The occupation of 4b₁ in [1.1.1]propellane from energy bounds alone

[1.1.1]Propellane, C₅H₆, has the SMILES C1C23CC12C3, whose order numbers its heavy atoms. The conformer taken has these (x, y, z) in Å and their images under x → −x and y → −y: C1 (0, 0, 1.30), C2 (0.79, 0, 0), C3 (0, −1.12, −0.65), H on C1 (0, −0.92, 1.88), H on C3 (0, −1.17, −1.74), H on C3 (0, −2.09, −0.15). Ĥ is the Coulomb Hamiltonian of 10 electrons (26 more are frozen) in 8 orbitals: 5b₂² 8a₁² 1a₂² 3b₁² 9a₁² of Hartree–Fock (RHF) in cc-pVDZ, and the span of their 3 most occupied MP2 natural virtuals. Its rounded integrals define a finite-basis problem, not the continuum one. Energies are in mEh, with totals counted from E(RHF) = −192.707 Eh. The Fock levels are 5b₂ −515 (33% on H), 8a₁ −514 (33% on H), 1a₂ −443, 3b₁ −443, 9a₁ −366, 4b₁ 236, 10a₁ 620 (31% on C1) and 6b₂ 622. Percentages are uncertified weights of orbitals on atoms (all H together) and, below, of vectors in excitations i → a of the RHF determinant (only the largest are listed).

ψ is the lowest of 318 ¹A₁ states (in C₂v), and A is the occupation of 4b₁, the number of electrons in that orbital. Operators are projected on these states. Enclose ⟨A⟩ in ψ from the concavity of the lowest energy of Ĥ + λA, using a sharp floor under the second level and these trial states, found anew at each λ in fixed orbitals: configuration interaction truncated by excitation rank. Bounds are rounded outwards. Widths are taken from the printed bounds; other table entries, intermediate steps and diagnostics use unrounded values.

As exceptions, the worked example's bounds on ⟨A⟩, its δ, each λ* and ratios quoted in the text come from the printed numbers. The Ritz bound U is rounded up, and Temple's L down.

The RHF value is 0. A's spectrum lies between A₋ = 0 and A₊ = 2. With ψ as a trial state, the lowest ¹A₁ level of Ĥ + λA obeys E₀(λ) ≤ E₀(0) + λ⟨A⟩. So ⟨A⟩ is enclosed by a Ritz bound U ≥ E₀(0) and Temple's L = E − σ²/(β − E) ≤ E₀(±λ), where E and σ are a trial state's mean energy and spread. β is the second level (at λ = 0, 96% 3b₁ → 4b₁) rounded down, and is proved by an untimed Cholesky factorization after lifting the lowest state. λ is in mEh.

CISDT (124 functions) has U = −56.23. At λ = 500, L = −38.981 − 45.917²/(659 + 38.981) ≈ −42.01, so ⟨A⟩ ≥ (−42.01 + 56.23)/500 ≈ 0.02. At λ = −100, L = −64.385 − 64.284²/(247 + 64.385) ≈ −77.66, so ⟨A⟩ ≤ (−56.23 + 77.66)/100 ≈ 0.22.
λ | E | σ | β | L | ⟨A⟩
−500 | −380.55 | 93.1 | −280 | −466.72 | ≤ 0.83
−200 | −78.92 | 72.2 | 142 | −102.50 | ≤ 0.24
−100 | −64.39 | 64.3 | 247 | −77.66 | ≤ 0.22
−50 | −59.83 | 61.5 | 299 | −70.37 | ≤ 0.29
−20 | −57.58 | 60.0 | 329 | −66.90 | ≤ 0.54
0 | −56.23 | 59.1 | 350 | −64.83 | –
100 | −50.79 | 55.3 | 451 | −56.88 | ≥ −0.01
200 | −46.79 | 52.3 | 550 | −51.37 | ≥ 0.02
500 | −38.98 | 45.9 | 659 | −42.01 | ≥ 0.02
1000 | −31.87 | 39.7 | 663 | −34.13 | ≥ 0.02
2000 | −24.95 | 33.3 | 666 | −26.56 | ≥ 0.01

Summed over excited states, the uncertified curvature −E₀″(0) is χ = 2×0.244²/694 (88% 9a₁² → 4b₁²) + 2×0.125²/860 (45% 1a₂² → 4b₁²) + 2×0.109²/1273 (20% 1a₂ 9a₁ → 4b₁ 6b₂) + 2×0.143²/1307 (17% 5b₂ 3b₁ → 4b₁ 6b₂) + … ≈ 0.000269. If the uncertainty δ = U − L(0) = 8.60 and χ stayed constant, ±λ would give a width of 2δ/λ + χλ, which is least, 0.14, at λ* = √(17.20/0.000269) ≈ 250. At the two best λ, though, E − L is 3.0 and 13. Of the actual 0.20, rounding aside, about 64% comes from the errors of L, 27% from curvature and the rest from the error of U. Upper bounds E cannot replace L: doing so at λ = ±10 would claim [0.0635, 0.0661], and miss the true 0.0680.

For each trial space, trying round λ in a range set by λ*, the excitation gap and A's spread, and with the width in units of 0.0680, the distance from RHF's 0 to the uncertified true 0.0680:
trial | dimension | ms each | δ | λ* | best λ tried | lower | upper | width
RHF | 1 | <0.1 | 220 | 1300 | 2000, −200 | A₋ | A₊ | 29
CISD | 41 | 0.2 | 9.3 | 260 | 500, −100 | 0.02 | 0.23 | 3.1
CISDT | 124 | 0.6 | 8.6 | 250 | 500, −100 | 0.02 | 0.22 | 2.9
CISDTQ | 244 | 2 | 0.078 | 24 | ±20 | 0.061 | 0.076 | 0.22
CISDTQ5 | 301 | 4 | 0.039 | 17 | ±20 | 0.0635 | 0.0730 | 0.14

From CISDT to CISDTQ5, δ shrinks 220-fold and the width 21-fold. The largest changes of occupation from RHF are 3b₁ −0.013, 9a₁ −0.065, 4b₁ +0.068, 10a₁ +0.013 and 6b₂ +0.013 (uncertified).